Completing the square for He₂H₂⁵⁺ as a rhombus

Nuclei 1,2 (charge 2) are at height z = 0, 1 from the z axis, at azimuths 0° and 180°; nucleus 3 (charge 1) is at (0,0,1.6); nucleus 4 (charge 1) is at (0,0,−1.6). They are held fixed. An electron in ℝ³, at distances r₁, …, r₄ from them, has H = −½Δ − 2/r₁ − 2/r₂ − 1/r₃ − 1/r₄ in atomic units. We bound its ground energy E from below by an inequality that holds point by point.

Bounds are rounded outwards (lower ones down, upper ones up). Gaps, and the percentages of them closed, come from the printed numbers.

For any real vector field F, ‖∇ψ + Fψ‖² ≥ 0 shows that E is at least the infimum of W = V + ½div F − ½|F|², V being H's potential. With unit vectors uᵢ pointing away from the nuclei, div uᵢ = 2/rᵢ. So F = 2u₁ + 2u₂ + u₃ + u₄ cancels V exactly, but reaches |F| = 6 far away and proves only E ≥ −18.

The point group D₂h makes the sites within {1,2} and {3,4} equivalent. The distances are
site | to 1 | to 2 | to 3 | to 4
1 | 0 | 2 | 1.89 | 1.89
3 | 1.89 | 1.89 | 0 | 3.2

Keep those cusps but let F = Σ fᵢuᵢ weaken with tᵢ = rᵢ/(rᵢ + 1.5). Then V + ½div F = Σ [(fᵢ − Zᵢ)/rᵢ + ½uᵢ·∇fᵢ], Zᵢ being the charges. Tuning the coefficients, and then searching among round ones nearby, gives
f₁ = 2 − 3.5t₁ + 0.5t₁² + 3t₁t₂ + 2.5t₁(t₃+t₄),
f₃ = 1 − 2t₃ − 4t₃² − 0.5t₃(t₁+t₂) + 0.5t₃t₄,
and the others by symmetry. Far away every t is 1, so Σ fᵢ = 2×7 + 2×(−5.5) = 3 and W = −4.5. At some nearer points, in floating point, with W from the two rounded columns before it:
point | all tᵢ | all fᵢ | V + ½div F | ½F² | W
centroid | 0.40 0.40 0.52 0.52 | 2.19 2.19 −1.17 −1.17 | −3.473 | 0.000 | −3.473
midway 1–3 | 0.39 0.53 0.39 0.62 | 2.31 2.23 −0.43 −1.95 | −3.184 | 1.084 | −4.268
1.5 beyond 1, seen from the centroid | 0.50 0.70 0.66 0.66 | 3.09 3.17 −2.27 −2.27 | −1.097 | 2.950 | −4.047
1.5 beyond 3, seen from the centroid | 0.68 0.68 0.50 0.76 | 3.40 3.40 −1.15 −3.14 | −1.550 | 2.355 | −3.905
At a nucleus W stays finite, but can depend on the direction of approach: −4.46 ± 0.15 at 1 and −4.27 ± 0.04 at 3. The lowest value that a search finds is −4.617, at nucleus 1. Points prove nothing between them, so interval arithmetic covers space, up to symmetry, with about 200000 boxes, and proves W ≥ −4.62 in all of them and beyond. Hence E ≥ −4.62.

W is concave in the coefficients, so tuning them is a convex problem. The proved floors below come from unrounded coefficients, tuned with a penalty on their size and a margin far away to spare boxes; the last column is the optimum without those, on sample points and uncertified. If ten million boxes give no proof, the penalty is raised, and the table counts only the last try. Gaps are measured from the top of −4.3196 ≤ E ≤ −4.3119, which 19 Sturmian shells give in 7.0 s.
terms in fᵢ | coefficients | E ≥ | gap/(−E) | boxes | time | optimum
tᵢ | 2 | −6.89 | 60% | 2000 | 0.7 s | −6.82
up to tᵢ² | 4 | −6.44 | 49% | 20000 | 0.5 s | −6.36
up to tᵢ⁴ | 8 | −4.86 | 13% | 400000 | 1.8 s | −4.84
up to tᵢ², tᵢtⱼ | 8 | −4.54 | 5.3% | 100000 | 2.5 s | −4.52
up to tᵢ³, tᵢtⱼ | 10 | −4.52 | 4.8% | 300000 | 2.8 s | −4.50
up to tᵢ⁴, tᵢtⱼ, tᵢ²tⱼ, tᵢtⱼ² | 20 | −4.37 | 1.3% | 2000000 | 8.9 s | −4.350

From the optimum −6.36, two more powers of tᵢ close 74% of the gap, and the products tᵢtⱼ instead close 90%. Leaving out one product and its symmetric partners lowers the optimum −4.52 to −4.59 for t₁t₂ (2 apart) and −4.58 for t₁t₃ (1.89 apart), but widens the fourth row's optimal gap by under a fifth for t₃t₄ (3.2 apart).